Band bottom of a rectangular array of quantum dots with plane group pg

A particle in the infinite continuum has H = −∇²/(4π²) + V. The cell is spanned by perpendicular vectors of lengths 1 and 1.5. With centres in fractional coordinates, V = −5 in discs of radius 0.25 centred at (0.2, 1/4) and (0.8, 3/4); V = −2.5 in discs of radius 0.12 centred at (0.35, 0.65) and (0.65, 0.15); and V = 0 elsewhere. Bound its least energy E₀.

Bounds are rounded outwards (lower ones down, upper ones up), and each term in a sum's upper bound is rounded up. Percentage widths come from the printed numbers.

The discs fill f = 2×π×0.25²/1.5 ≈ 0.2618 and 2×π×0.12²/1.5 ≈ 0.06032 of the cell. So ⟨V⟩ ≈ −1.4598, its variance is σ² ≈ 4.791, and −5 ≤ E₀ ≤ −1.45. Wave vectors are listed in the reciprocal basis, so exp(2πi G·r) is periodic for integers G = (h, j), and |G|² = h² + (4/9)j². The ground state is periodic, and every wave but the constant has kinetic energy t = |G|² ≥ 4/9. Temple's bound fails, since 4/9 − 5 doesn't exceed ⟨V⟩. Capping all those t at 4/9 lowers H to 4/9 + V minus 4/9 times the projector on the constant. So E is a lower bound if 4/9 + V − E is positive, with harmonic mean at least 4/9. At E = −4.69 that mean is 1/(0.2618/(4/9 − 0.31) + 0.06032/(4/9 + 2.19) + 0.67788/(4/9 + 4.69)) ≈ 0.476.

The Fourier coefficients are V(G) = Σ V f F S, where F = 2J₁(x)/x at x = 2π|G| × radius, and S is the mean of exp(−2πi G·r) over the centres. Let w sum |V(G)|² over a set of equivalent G, so that by Parseval the w total σ². Among the first shells, it vanishes for (0, 1) and (0, 3). Off the constant, H ≥ t − 5, so by the Schur complement any E below −41/9 with Σ w/(t − 5 − E) ≤ ⟨V⟩ − E is a lower bound. Try E = −4.61, with F and w calculated from unrounded values:

G | count | t | x | F | S | w | w/(t − 0.39) ≤
(1, 0) | 2 | 1 | 1.57, 0.75 | 0.722, 0.931 | 0.309, −0.588 | 0.0877 | 0.144
(1, 1) | 4 | 13/9 | 1.89, 0.91 | 0.616, 0.901 | −0.951, 0.655 + 0.476i | 1.855 | 1.760
(0, 2) | 2 | 16/9 | 2.09, 1.01 | 0.543, 0.879 | −1, −0.309 − 0.951i | 1.1629 | 0.838
(1, 2) | 4 | 25/9 | 2.62, 1.26 | 0.356, 0.815 | −0.309, 0.182 + 0.559i | 0.0780 | 0.033
(2, 0) | 2 | 4 | 3.14, 1.51 | 0.181, 0.741 | −0.809, −0.309 | 0.103 | 0.029
(2, 1) | 4 | 40/9 | 3.31, 1.59 | 0.130, 0.716 | −0.588, −0.769 − 0.559i | 0.149 | 0.037

The remaining 1.3554, or 28% of σ², has t ≥ 5 and adds at most 0.295. The total, 3.136, is under ⟨V⟩ − E ≥ 3.150, so E₀ ≥ −4.61, which beats −4.69.

Now keep all waves below t = Λ, and write [g] for a function's matrix in them. Schur's bound subtracts ([V²] − [V]²)/(Λ − 5 − E) from [V]. Capping the kinetic energy at Λ replaces [V] by [1/(Λ + V − E)]⁻¹ − Λ + E, since a positive g is at least [1/g]⁻¹. Either way, E is a lower bound if t plus that matrix has no eigenvalue below E.

waves | Λ | Ritz (upper) | Schur | capped | width/(⟨V⟩ − E₀) | time
1 | 4/9 | −1.45 | −5.69 | −4.69 | 150% | 6 ms
9 | 16/9 | −2.81 | −5.31 | −4.03 | 56% | 7 ms
27 | 52/9 | −3.56 | −3.83 | −3.71 | 6.9% | 9 ms
65 | 136/9 | −3.605 | −3.655 | −3.644 | 1.8% | 18 ms
199 | 388/9 | −3.6195 | −3.6272 | −3.6267 | 0.33% | 0.2 s
599 | 128 | −3.6212 | −3.6229 | −3.6228 | 0.074% | 2.4 s

So −3.6228 ≤ E₀ ≤ −3.6212. From 65 waves on, the width falls about as Λ^−1.5. The Ritz state has kinetic energy 1.0, and 92% and 0.094% of its weight in the two sets of discs, which fill 26% and 6.0%.

Second-order perturbation theory has Σw/t ≈ 0.088 + 1.284 + 0.654 + 0.028 + 0.026 + 0.034, plus at most 0.272. Its energy, in [−3.85, −3.57], isn't placed on either side of E₀ by these bounds.

At other strengths:

V scaled by | ⟨V⟩ | capped, one wave | E₀ from 199 waves
−1 | 1.46 | 0.13 | [0.577, 0.583]
0.25 | −0.36 | −0.97 | [−0.538, −0.536]
1 | −1.46 | −4.69 | [−3.6267, −3.6195]
4 | −5.84 | −19.68 | [−18.236, −18.199]